Glauber dynamics of a lattice gas on the sawtooth chain

Every site of the sawtooth chain (each base site has 2 base bonds and 2 slanted bonds; each tip site has 2 slanted bonds) has a particle (●) or none (○). A configuration's weight has a factor 0 per base bond with both ends occupied, 1/2 per slanted bond with both ends occupied and 1/2 per particle on tip sites. At rate 1 each site is redrawn given the rest. Bound the generator's least nonzero decay rate Δ, for all large periodic systems whose length is a multiple of 6 cells.

All bounds and ranges are rounded outwards (lower limits down, upper ones up). The percentage width comes from the printed bounds.

Dobrushin's bound. A one-site difference between two coupled copies heals at rate 1. It spreads to a neighbour no faster than its influence, the total variation by which it changes that neighbour's law. So Δ ≥ 1 − Σ influence. Throughout, outside neighbours are treated as independent, even if shared or adjacent, which only adds cases. A site's law, as one neighbour (the partner) changes, with one row for each value of its odds:
other neighbours | odds ●:○ without the partner | P(●) if the partner is ●, ○ | influence
base site, base bond:
base ●, slanted ●● | 0:1 | 0, 0 | 0
base ○, slanted ●● | 1:4 | 0, 1/5 | 1/5
base ○, slanted ●○ | 1:2 | 0, 1/3 | 1/3
base ○, slanted ○○ | 1:1 | 0, 1/2 | 1/2
base site, slanted bond:
base ●●, slanted ● | 0:1 | 0, 0 | 0
base ○○, slanted ● | 1:2 | 1/5, 1/3 | 2/15
base ○○, slanted ○ | 1:1 | 1/3, 1/2 | 1/6
tip site, slanted bond:
slanted ● | 1:4 | 1/9, 1/5 | 4/45
slanted ○ | 1:2 | 1/5, 1/3 | 2/15
Here weighting base and tip sites 3:1 multiplies each term by the neighbour's weight over the site's, and 1 − max(2·1/2 + (2/3)·2/15, 6·1/6) is −4/45, so it fails.

Pairs. Minus the generator is a sum H of projectors hₓ = 1 − (conditional average over site x), which commute unless adjacent, so H² ≥ H + Σ{h,h′} over bonds. Also {h,h′} ≥ −c(th + h′/t) for any t > 0, with c the two sites' maximal correlation given the rest. The largest distinct values:
bond | their odds without each other | joint weights | c²
base | 1:4, 1:1 | [[0,1], [4,4]] | 4²/(1·8·4·5) = 1/10
base | 1:2, 1:2 | [[0,1], [1,2]] | 1²/(1·3·1·3) = 1/9
base | 1:2, 1:1 | [[0,1], [2,2]] | 2²/(1·4·2·3) = 1/6
base | 1:1, 1:1 | [[0,1], [1,1]] | 1²/(1·2·1·2) = 1/4
slanted | 1:2, 1:4 | [[1,8], [4,16]] | 16²/(9·20·5·24) = 8/675
slanted | 1:2, 1:2 | [[1,4], [4,8]] | 8²/(5·12·5·12) = 4/225
slanted | 1:1, 1:4 | [[1,8], [2,8]] | 8²/(9·10·3·16) = 2/135
slanted | 1:1, 1:2 | [[1,4], [2,4]] | 4²/(5·6·3·8) = 1/45
So c ≤ 1/2 on base bonds and 0.1491 on slanted bonds. Then weighting base and tip sites 7:2 multiplies each term by the neighbour's weight over the site's, and 1 − max(2·1/2 + (4/7)·0.1491, 7·0.1491) is about −0.085, so it fails.

The coefficient of h may depend on the other sites, which h leaves alone. An exact check shows {h,h′} + ah + a′h′ ≥ 0 with these a, listed by the site's odds without its partner, for partner ●, ○ (a dash where h vanishes):
base site, base bond: 1:4 → –, 0.201; 1:2 → –, 0.334; 1:1 → –, 0.501
tip site, slanted bond: 1:4 → 1.001, 0.544; 1:2 → 0.41, 0.477
base site, slanted bond: 1:2 → 0.277, −0.018; 1:1 → 0.305, −0.023
Over its bonds, a site's a add up to 2·0.201 + 2·0.277 = 0.956 amid base ○○, slanted ●● (base); 2·0.334 − 0.018 + 0.305 = 0.955 amid base ○○, slanted ●○ (base); 2·0.501 − 2·0.023 = 0.956 amid base ○○, slanted ○○ (base); 0.544 + 0.41 = 0.954 amid slanted ●○ (tip); 2·0.477 = 0.954 amid slanted ○○ (tip). Leaving out cases in which two neighbours exclude each other, the largest possible sum is 0.956, so Δ ≥ 0.044.

Clusters. A semidefinite program shares the products in H² among the bonds and the connected sets of k sites, so that each set's Σb{h,h′} + Σah is ≥ 0 for every boundary. Then Δ ≥ 1 − Σa, summed over the sets that contain a site, amid neighbours that do not exclude each other.
k | shapes | boundary cases | Δ ≥ (each a constant) | Δ ≥ (each a depends on the neighbours) | unknowns in the latter | seconds
2 | 2 | 15 | fails (≈ −0.082) | 0.0478 | 11 | 0.02
3 | 4 | 81 | 0.225 | 0.297 | 50 | 0.08
4 | 5 | 222 | 0.273 | 0.343 | 94 | 0.6
5 | 9 | 720 | 0.313 | 0.352 | 201 | 7
Without the positive products of non-neighbours, k = 5 gives 0.223.

Upper bound. Δ ≤ ⟨H²⟩/⟨H⟩ for any test function. Take Σεₓuₓ, with u = 1, 0 on ●, ○ and ε having phases in multiples of π/3 whose differences have mean cosine −1 on base bonds and 0 on slanted bonds (averaging over the pattern's symmetric images gives every such bond that mean), of size 4:1 on base and tip sites. With dₓ = hₓuₓ, the ratio is 1 + 2Σ_bonds Re(ε*ε′)⟨dd′⟩/Σ_sites |ε|²⟨d²⟩. Each average lies between its extremes over all boundary conditions of a surrounding patch:
patch | ⟨d²⟩ base | ⟨d²⟩ tip | ⟨dd′⟩ base | ⟨dd′⟩ slanted | Δ ≤
7 sites (0.03 s) | 0.103 to 0.19 | 0.186 to 0.196 | 0.027 to 0.0668 | 0.0137 to 0.0253 | 0.734
10 sites (0.04 s) | 0.116 to 0.152 | 0.189 to 0.195 | 0.0287 to 0.0461 | 0.0155 to 0.0202 | 0.651
14 sites (0.07 s) | 0.132 to 0.145 | 0.191 to 0.193 | 0.0354 to 0.0412 | 0.0177 to 0.0193 | 0.550
20 sites (2 s) | 0.136 to 0.139 | 0.1919 to 0.1922 | 0.0372 to 0.0383 | 0.0181 to 0.0185 | 0.508
Per cell, the last is 1 + (−32·0.0372)/(16·0.139 + 0.1922). So 0.352 ≤ Δ ≤ 0.508, a width of 31% of the upper bound.